⁸⁶Kr in the f5/2–p3/2–p1/2–g9/2 shell model with pairing and quadrupole forces, spin 2

⁸⁶Kr is modelled as eight protons outside an inert ⁷⁸Ni core, in the finite basis of the orbits 0f5/2, 1p3/2, 1p1/2 and 0g9/2 at ε = 0, 1.1, 2.5 and 4 MeV. They interact only through pairing of time-reversed states, with G = 0.25 MeV (so that a J = 0 pair in one orbit gains (j + ½)G), and the force −0.07 MeV·(r₁r₂/b²)² P₂(cos θ₁₂) between distinct nucleons, for oscillator orbitals of length b. Bound E, the lowest of the 1,921 levels with spin I = 2 and either parity.

Bounds are rounded outwards (lower ones down, upper ones up). Gaps come from the printed numbers, and each set of other percentages is rounded to sum to 100%, counting any unlisted rest.

Some diagonal elements of the interaction V, in MeV:
f5/2–f5/2, J = 0, 2, 4: −1.07, −0.03, 0.16
f5/2–p3/2, J = 1…4: −0.21, −0.01, 0.21, −0.06
f5/2–p1/2, J = 2, 3: −0.04, 0.20
p3/2–p3/2, J = 0, 2: −0.78, 0.17
p3/2–p1/2, J = 1, 2: 0.28, 0.06
p1/2–p1/2, J = 0: −0.25
Between J = 0 pairs in f5/2, p3/2, p1/2, g9/2, V ≈ [−1.07, −0.68, −0.77, −0.97; −0.68, −0.78, −0.75, −0.79; −0.77, −0.75, −0.25, −0.56; −0.97, −0.79, −0.56, −1.76].

Average over all determinants of (f5/2)⁶ (p3/2)². Pair counts times means of the unrounded V are 15·0.015 for f5/2–f5/2, 12·0.014 for f5/2–p3/2 and 1·0.011 for p3/2–p3/2. With Σε = 2.2, this centroid, taken without regard to spin, is 2.60.

H is the sum over 28 pairs of V + (ε₁ + ε₂)/7, whose lowest eigenvalues are at least −2.828 (J = 0⁺), −0.239 (J = 2⁺), −0.075 (J = 0⁺) and −0.074 (J = 2⁺). So E ≥ 28·(−2.828) ≥ −79.19. By Yang's bound one pair state holds at most 8·16/(2·22) = 32/11 pairs, so filling the multiplets gives E ≥ (32/11)·(−2.828) + (160/11)·(−0.239) + (32/11)·(−0.075) + (84/11)·(−0.074) ≥ −12.49.

Minimizing ⟨H⟩ over two-body density matrices that obey necessary conditions gives a lower bound. Coupled to good angular momentum, the matrix has 65 entries, with ⟨I²⟩ = 6 (which fixes the spin only on average). D, Q and G require ⟨O†O⟩ ≥ 0 for O = aa, a†a† and a†a, and T1 and T2 require ⟨O†O + OO†⟩ ≥ 0 for a†a†a† and a†a†a, in blocks labelled by the rank and parity of O. Where a row's optimum clearly violates a block not yet imposed, one is named.
conditions | blocks, largest size | E ≥ | gap | violated eigenvalue | time
D | 13, 6 | −47.02 | 1465% | G(1⁺): −3.7 | 30 ms
DQ | 26, 6 | −46.51 | 1450% | G(1⁺): −3.0 | 30 ms
DG | 29, 9 | 0.12 | 66% | Q(2⁺): −0.24 | 50 ms
DQG | 42, 9 | 0.49 | 55% | T2(3/2⁻): −0.11 | 70 ms
+T1 | 63, 16 | 0.52 | 55% | T2(3/2⁻): −0.036 | 0.1 s
+T2 | 88, 50 | 0.75 | 48% | – | 0.8 s
From above, diagonalization in the better parity sector (11,411 states, 0.4 s) gives 2.36. So 0.75 ≤ E ≤ 2.36 MeV, with the lower bound from the +T2 row, whose own certificate isn't printed. Gaps to that upper bound are shares of 3.37 MeV, the depth of V's lowest eigenvalue.

In the trial state, the DQG certificate's squares make up its gap of 1.87 MeV (G 86%, Q 7%, D 7%). Of its 16 G blocks, these matter most. Listed, from unrounded values, are the lowest eigenvalue at the DQ optimum, the MeV lost if the block is dropped, its squares' value in the trial state, and the main transitions in its leading square.
block | eigenvalue | loss | value | transitions
(1⁺) | −3.00 | 1.4 | 0.64 | 34% p3/2→f5/2, 24% p1/2→p1/2, 17% f5/2→f5/2
(3⁺) | −3.00 | 0.31 | 0.28 | 98% g9/2→g9/2
(3⁻) | −1.06 | 0.13 | 0.14 | 79% g9/2→p3/2, 18% g9/2→f5/2
(2⁻) | −1.56 | 0.10 | 0.01 | 99% g9/2→f5/2
(4⁻) | −0.97 | 0.039 | 0.06 | 58% g9/2→p1/2, 22% g9/2→p3/2, 18% p1/2→g9/2
(2⁺) | −3.00 | 0.035 | 0.42 | 65% p3/2→f5/2, 22% p1/2→f5/2, 10% f5/2→p3/2
(5⁻) | −0.97 | 0.028 | 0.03 | 61% g9/2→p1/2, 19% p1/2→g9/2, 12% g9/2→p3/2

The orbits' occupations (uncertified), and the number of pairs in the fullest J = 0 state:
optimum | f5/2 | p3/2 | p1/2 | g9/2 | pairs
DQ | 3.00 | 2.00 | 1.00 | 2.00 | 18.89
DQG | 5.16 | 1.99 | 0.27 | 0.59 | 1.79
+T1 | 5.17 | 2.02 | 0.26 | 0.56 | 1.80
+T2 | 5.26 | 2.08 | 0.22 | 0.44 | 1.70
diagonalization | 5.80 | 2.01 | 0.09 | 0.11 | 1.09

With ⟨H⟩ ≤ 2.36 added, the last rung proves that the lowest state has, on average, 3.43 to 6.00 nucleons in f5/2, 0.80 to 3.70 in p3/2, 0.00 to 1.29 in p1/2 and 0.00 to 1.88 in g9/2.